Band minimum with Rashba spin–orbit coupling, in a rectangular lattice with plane group p2mm

A spin-½ particle in the infinite plane has H = p² + 0.5 p₁σy − 0.5 p₂σx + V, where p₁ and p₂ are the components of −i∇ along ∇x and across it (on the side of ∇y), and

V = 0.8 C₁ + 0.8 C₂
C₁ = cos y
C₂ = cos x cos y

The coordinates are the phases bᵢ·r of the cell's reciprocal basis, so ∇² = ∂x² + 2∂y², with energies in units of ħ²b₁²/2m. Reciprocal vectors G = (h, j) have integer entries, and |G|² = h² + 2j². Bound its least energy E₁ over all Bloch vectors.

Bounds are rounded outwards (lower ones down, upper ones up), and squared distances are rounded up. Percentages come from the printed numbers.

Term by term, V ≥ v = −(0.8×1 + 0.8×1) = −1.6. First bound E₀, the least energy of p² + V, whose eigenfunction is positive and so fully symmetric.

function | t = p² | mean square
f₁ = 1 | 0 | 1
f₂ = cos x | 1 | 1/2
f₃ = cos y | 2 | 1/2
f₄ = cos x cos y | 3 | 1/4
f₅ = cos 2y | 8 | 1/2
f₆ = cos x cos 2y | 9 | 1/4

C₁f₁ = f₃
C₂f₁ = f₄
Vf₁ = 0.8 f₃ + 0.8 f₄
C₁f₃ = (1/2) f₁ + (1/2) f₅
C₂f₃ = (1/2) f₂ + (1/2) f₆
Vf₃ = 0.4 f₁ + 0.4 f₂ + 0.4 f₅ + 0.4 f₆

Orthogonal to f₁ and f₃, p² + V ≥ t + v ≥ 1 − 1.6 = −0.6. So E = −0.676 is a lower bound if the Schur complement of p² + V − E on f₁ and f₃ is nonnegative. Each other function lowers that by at most the product of its couplings over t + v − E, which leaves [[a, b], [b, c]], with
a = 0.676 − 0.16/2.076 ≥ 0.5989
c = 1.338 − 0.08/0.076 − 0.08/7.076 − 0.04/8.076 ≥ 0.2691
b = 0.4
As a > 0 and ac ≥ b², E₀ ≥ −0.676. From above, f₁ + u f₃ has energy (0.8 u + u²)/(1 + 0.5 u²), and u = −0.37 gives E₀ ≤ −0.148. More functions give −0.22750 ≤ E₀ ≤ −0.22749.

Without V the least energy is min [p² − 0.5 |p|] = −0.0625, so E₁ ≥ −1.6625. Multiplying the minimizing spinor plane wave by that eigenfunction gives E₁ ≤ E₀ − 0.0625 ≤ −0.2899. Completing squares, H = (p₁ + 0.25σy)² + (p₂ − 0.25σx)² − 0.125 + V. A gauge field, even a matrix one, can't bring the kinetic energy below that of the spinor's modulus, so this diamagnetic inequality gives E₁ ≥ E₀ − 0.125 ≥ −0.3525. Or give a share s of p² to the spin terms and the rest to V, and add the two parts' least energies. These rows include the best of s = 0.1, 0.2, …, 0.9:

s | spin part ≥ | lattice part ≥ | E₁ ≥
0.1 | −0.6250 | −0.2548 | −0.8798
0.3 | −0.2084 | −0.3320 | −0.5404
0.5 | −0.1250 | −0.4583 | −0.5833

V's symmetries, with the spin turned to match, and time reversal leave 1/4 of the zone, a quadrilateral with corners Γ = (0, 0), X = (1/2, 0), Y = (0, 1/2) and S = (1/2, 1/2). Keep 130 spinor waves, and use H ≥ p² − 0.5 |p| − 1.6 on the rest, with |p| ≥ |G| − max |k|, in a Schur complement at energy 0.8, to get a lower matrix. Cut the domain into cells, and let μ be the lower matrix's least eigenvalue at k, which is at most the lowest band there. For any point c, μ − |k − c|² is concave in k, so its least value at the corners bounds the whole cell. With rounded entries, eight triangles give E₁ ≥ −0.3339:

corners | μ there | c | squared distance to c | least difference
Γ, (0, 1/4), (1/4, 1/4) | −0.2632, −0.2936, −0.2880 | (0.11, 0.16) | 0.0633, 0.0283, 0.0358 | −0.3265
Γ, (1/4, 0), (1/8, 1/8) | −0.2632, −0.3108, −0.3048 | (0.2, 0.05) | 0.0450, 0.0075, 0.0169 | −0.3217
(0, 1/4), Y, (1/4, 1/4) | −0.2936, −0.1906, −0.2880 | (0.11, 0.27) | 0.0129, 0.1179, 0.0204 | −0.3085
(1/8, 1/8), (1/4, 0), (1/4, 1/4) | −0.3048, −0.3108, −0.2880 | (0.25, 0.1) | 0.0169, 0.0200, 0.0450 | −0.3330
(1/4, 0), X, (1/4, 1/4) | −0.3108, −0.2611, −0.2880 | (0.28, 0.1) | 0.0209, 0.0684, 0.0459 | −0.3339
(1/4, 1/4), Y, S | −0.2880, −0.1906, −0.1623 | (0.22, 0.33) | 0.0137, 0.1062, 0.1362 | −0.3017
(1/4, 1/4), X, (1/2, 1/4) | −0.2880, −0.2611, −0.2463 | (0.36, 0.14) | 0.0363, 0.0588, 0.0438 | −0.3243
(1/4, 1/4), (1/2, 1/4), S | −0.2880, −0.2463, −0.1623 | (0.29, 0.29) | 0.0048, 0.0473, 0.1323 | −0.2946

Ritz's value at about (0.247, 0), found by the bisection below, gives E₁ ≤ −0.310744. The slack is the distance to the best upper bound, as a share of E₀ − E₁ ≈ 0.0833. Now bisect the worst cell repeatedly, each half keeping its parent's bound if that is better. Here the corner values and distances aren't rounded.

method | E₁ ≥ | slack | time
diamagnetic | −0.3525 | 50% | –
sharing, s = 0.3 | −0.5404 | 276% | –
two triangles | −0.4051 | 113% | 37 ms
eight triangles | −0.3323 | 26% | 0.2 s
30 triangles | −0.3119 | 1.4% | 0.8 s
120 triangles | −0.310745 | 0.0012% | 3.2 s

So −0.310745 ≤ E₁ ≤ −0.310744. At Γ the band is at least −0.2632, so the minimum isn't there. The spin terms gain between 1.33 and 1.34 times what they do without V. At other couplings:

spin–orbit terms times | E₀ − E₁ | without V | a near-best k
0.5 | [0.0208, 0.0209] | 0.0156 | (0.13, 0)
1 | [0.0832, 0.0833] | 0.0625 | (0.25, 0)
1.5 | [0.1882, 0.1883] | 0.1406 | (0.35, 0.13)